An entropy bound for a polygonal well

(a) A particle in the plane has H = −∇² + N (ħ²/2m = 1), where N = max[|−3x − y|, |−x − 3y|, |2x − y|, |3x|]. Enclose its lowest energy E₀.
(b) As in (a), with N = max[|−x − 3y|, |4x − y|, |3x + y|].
(c) As in (a), with N = max[|y − 6x|, |−x − 3y|].

Bounds are rounded outwards (lower ones down, upper ones up). Percentage gaps come from the rounded numbers as printed.

(a) Cut the polygon N ≤ 1 into triangles from the origin, which come in opposite pairs. Half of the polygon's sides are
  −3x − y = 1 from (−1/3, 0) to (−1/4, −1/4): area 1/24, |∇N|² = 10
  −x − 3y = 1 from (−1/4, −1/4) to (2/7, −3/7): area 5/56, |∇N|² = 10
  2x − y = 1 from (2/7, −3/7) to (1/3, −1/3): area 1/42, |∇N|² = 5
  3x = 1 from (1/3, −1/3) to (1/3, 0): area 1/18, |∇N|² = 9
So its area is A = 2(1/24 + 5/56 + 1/42 + 1/18) = 53/126, and |∇N|² has the mean μ = 2(5/12 + 25/28 + 5/42 + 1/2)/(53/126) = 486/53.

The logarithmic Sobolev inequality and Gibbs's principle give βE₀ ≥ 2 + ln(πβ/Z) for every β > 0, where Z = ∫exp(−βN) = 2A/β². The best β makes the right side 3. The logarithmic Sobolev bound is E₀ ≥ 3(π/(2eA))^(1/3) = 3(63π/(53e))^(1/3) > 3.33.

The state exp(−aN²/2) has the energy μa + √(π/(4a)). The best width of the trial state gives E₀ ≤ 3(πμ/16)^(1/3) = 3(243π/424)^(1/3) < 3.65.

So 3.33 ≤ E₀ ≤ 3.65, a gap of 8.8% of the upper bound. A grid gives about 3.44 (uncertified).

(b) Half of the polygon's sides are
  −x − 3y = 1 from (−1/4, −1/4) to (2/13, −5/13): area 7/104, |∇N|² = 10
  4x − y = 1 from (2/13, −5/13) to (2/7, 1/7): area 6/91, |∇N|² = 17
  3x + y = 1 from (2/7, 1/7) to (1/4, 1/4): area 1/56, |∇N|² = 10
So its area is A = 2(7/104 + 6/91 + 1/56) = 55/182, and |∇N|² has the mean μ = 2(35/52 + 102/91 + 5/28)/(55/182) = 718/55.

The logarithmic Sobolev bound is E₀ ≥ 3(π/(2eA))^(1/3) = 3(91π/(55e))^(1/3) > 3.72.

The best width of the trial state gives E₀ ≤ 3(πμ/16)^(1/3) = 3(359π/440)^(1/3) < 4.11.

So 3.72 ≤ E₀ ≤ 4.11, a gap of 9.5% of the upper bound. A grid gives about 3.84 (uncertified).

(c) Half of the polygon's sides are
  y − 6x = 1 from (−2/19, 7/19) to (−4/19, −5/19): area 1/19, |∇N|² = 37
  −x − 3y = 1 from (−4/19, −5/19) to (2/19, −7/19): area 1/19, |∇N|² = 10
So its area is A = 2(1/19 + 1/19) = 4/19, and |∇N|² has the mean μ = 2(37/19 + 10/19)/(4/19) = 47/2.

The logarithmic Sobolev bound is E₀ ≥ 3(π/(2eA))^(1/3) = 3(19π/(8e))^(1/3) > 4.20.

The best width of the trial state gives E₀ ≤ 3(πμ/16)^(1/3) = 3(47π/32)^(1/3) < 5.00.

So 4.20 ≤ E₀ ≤ 5.00, a gap of 16% of the upper bound. A grid gives about 4.48 (uncertified).